Classical Heisenberg spins on the rectangular lattice, with J₁, J₂, J₃, J₅ and J₇

The infinite rectangular lattice consists of the integer points (x, y), with metric R² = x² + 2y². Each site has a classical unit vector S in three dimensions, and H = Σ J Sᵢ·Sⱼ, counting each pair once, with couplings labelled by symmetry class.

class | R² | example | pairs per site
1 | 1 | (0,0) to (1,0) | 1
2 | 2 | (0,0) to (0,1) | 1
3 | 3 | (0,0) to (1,1) | 2
5 | 6 | (0,0) to (2,1) | 2
7 | 9 | (0,0) to (1,2) | 2

Bound the ground-state energy per site, E₀, for (J₁, J₂, J₃, J₅, J₇) = (6, 2, −2, −1, −1), (5, 2, 1, −1, 1), (20, 11, 1, 2, 1) and (3, 3, −1, 1, −3).

Decimal bounds are rounded outwards (lower ones down, upper ones up). Gaps come from the printed bounds.

The Luttinger–Tisza method relaxes |S| = 1 on every site to ⟨|S|²⟩ = 1 on average. The energy is then a quadratic form in Fourier modes, so E₀ ≥ min λ(k), where λ is Λ = ½ Σ J e^(ik·r), summed over the separations r. Here k·r = ux + vy.
Λ = J₁ cos u + J₂ cos v + 2J₃ cos u cos v + 2J₅ cos 2u cos v + 2J₇ cos u cos 2v

Symmetric points of the zone give:
k₁ = (0°, 0°): J₁ + J₂ + 2J₃ + 2J₅ + 2J₇
k₂ = (180°, 0°): J₂ + 2J₅ − J₁ − 2J₃ − 2J₇
k₃ = (0°, 180°): J₁ − J₂ − 2J₃ − 2J₅ + 2J₇
k₄ = (180°, 180°): 2J₃ − J₁ − J₂ − 2J₅ − 2J₇

For (6, 2, −2, −1, −1), in terms of each class's mean C = ⟨Sᵢ·Sⱼ⟩, the energy per site is E = 6C₁ + 2C₂ − 4C₃ − 2C₅ − 2C₇ ≥ −16. A squared sum of the spins a, b, c, … of a cluster is never negative, and averaging it over the cluster's symmetry images constrains these means. Brackets give the classes of its pairs. Elaborate squares can do better than simple ones, but are listed only where they match the best bound from λ.
On the triangle a (0,0), b (0,1), c (1,2) [ab in class 2; bc in 3; ac in 7], L₁ = ⟨|a + b − c|²⟩ = 3 + 2C₂ − 2C₃ − 2C₇ ≥ 0.
On the rectangle a (0,0), b (1,0), c (0,1), d (1,1) [ab, cd in 1; ac, bd in 2; ad, bc in 3], ⟨|a + b + c + d|²⟩ = 4 + 4C₁ + 4C₂ + 4C₃, so L₂ = 1 + C₁ + C₂ + C₃ ≥ 0.
On the parallelogram a (−1,0), b (0,0), c (0,1), d (1,1) [ab, cd in 1; bc in 2; ac, bd in 3; ad in 5], ⟨|c + d − a − b|²⟩ = 4 + 4C₁ − 2C₂ − 4C₃ − 2C₅, so L₃ = 2 + 2C₁ − C₂ − 2C₃ − C₅ ≥ 0. So E + 9 = L₁ + 2L₂ + 2L₃ ≥ 0.
In floating point, λ = 0, 0, 8, −8 at the symmetric points. A numerical search suggests the line k = (180°, q). Along it, with t = cos q, λ = 4t² + 4t − 8, which is least at t = −1/2, where it is −9. The least found is −9, at k = (180°, 120°).
Coplanar spins at azimuth k·r on the site at r, with k = (180°, 120°), all at polar angle 90° (as whenever none is given), have C = (−1, −1/2, 1/2, −1/2, 1/2) and E = −9. So E₀ = −9. Relative to the size of the upper bound, the gaps were 78% (bonds) and 0 (squares). The lower bound used only ⟨|S|²⟩ = 1, so it holds for every mode. The uniform mode has eigenvalue 0, so at magnetization M, E ≥ −9 + 9M², and a field h ≥ 18, which adds −hM, saturates the spins.

For (5, 2, 1, −1, 1), E = 5C₁ + 2C₂ + 2C₃ − 2C₅ + 2C₇ ≥ −13. Better, E + 9 = 2L₂ + 3(1 + C₁) + 2(1 − C₅) + 2(1 + C₇) ≥ 0.
Here λ = 9, −9, 5, −5 at the symmetric points. The least found is −9, at k₂.
Collinear spins with k = (180°, 0°) have C = (−1, 1, −1, 1, −1) and E = −9. So E₀ = −9. The gaps were 44% (bonds) and 0 (squares).

For (20, 11, 1, 2, 1), E = 20C₁ + 11C₂ + 2C₃ + 4C₅ + 2C₇ ≥ −39. Better, E + 35 = 2L₂ + 18(1 + C₁) + 9(1 + C₂) + 4(1 + C₅) + 2(1 + C₇) ≥ 0.
Here λ = 39, −9, 5, −35 at the symmetric points. The least found is −35, at k₄.
Collinear spins with k = (180°, 180°) have C = (−1, −1, 1, −1, −1) and E = −35. So E₀ = −35. The gaps were 11% (bonds) and 0 (squares).

For (3, 3, −1, 1, −3), E = 3C₁ + 3C₂ − 2C₃ + 2C₅ − 6C₇ ≥ −16.
On (0,0), (2,1), (1,2) [bc in 3; ab in 5; ac in 7], L₄ = ⟨|a + b − c|²⟩ = 3 − 2C₃ + 2C₅ − 2C₇ ≥ 0. So E + 43/4 = (3/4)L₁ + (3/2)L₂ + L₄ + (3/2)(1 + C₁) + (5/2)(1 − C₇) ≥ 0.
Here λ = 0, 10, −6, −4 at the symmetric points. A numerical search suggests the line k = (180°, q). Along it, with t = cos q, λ = 12t² + 7t − 9, which is least at t = −7/24, where it is −481/48. The least found is −10.0208, at k = (180°, 107°). A grid of N steps along each reciprocal period misses at most B(2π/N)²/8, where B sums bounds on Λ's second derivatives in those phases. With B = 50, the grids N = 8, 64, 8192 (refined only where needed, in interval arithmetic) have the least λ = −9, −10.0208, −10.0208, and so prove E₀ ≥ −12.9, −10.082, −10.0209.
Coplanar spins with k = (180°, 107°) have C = (−1, −0.2924, 0.2924, −0.2924, 0.8290) and E ≤ −10.0208. So −10.0209 ≤ E₀ ≤ −10.0208. The gaps were 60% (bonds), 7.3% (squares) and 0.0010% (Luttinger–Tisza, all from the grid and rounding).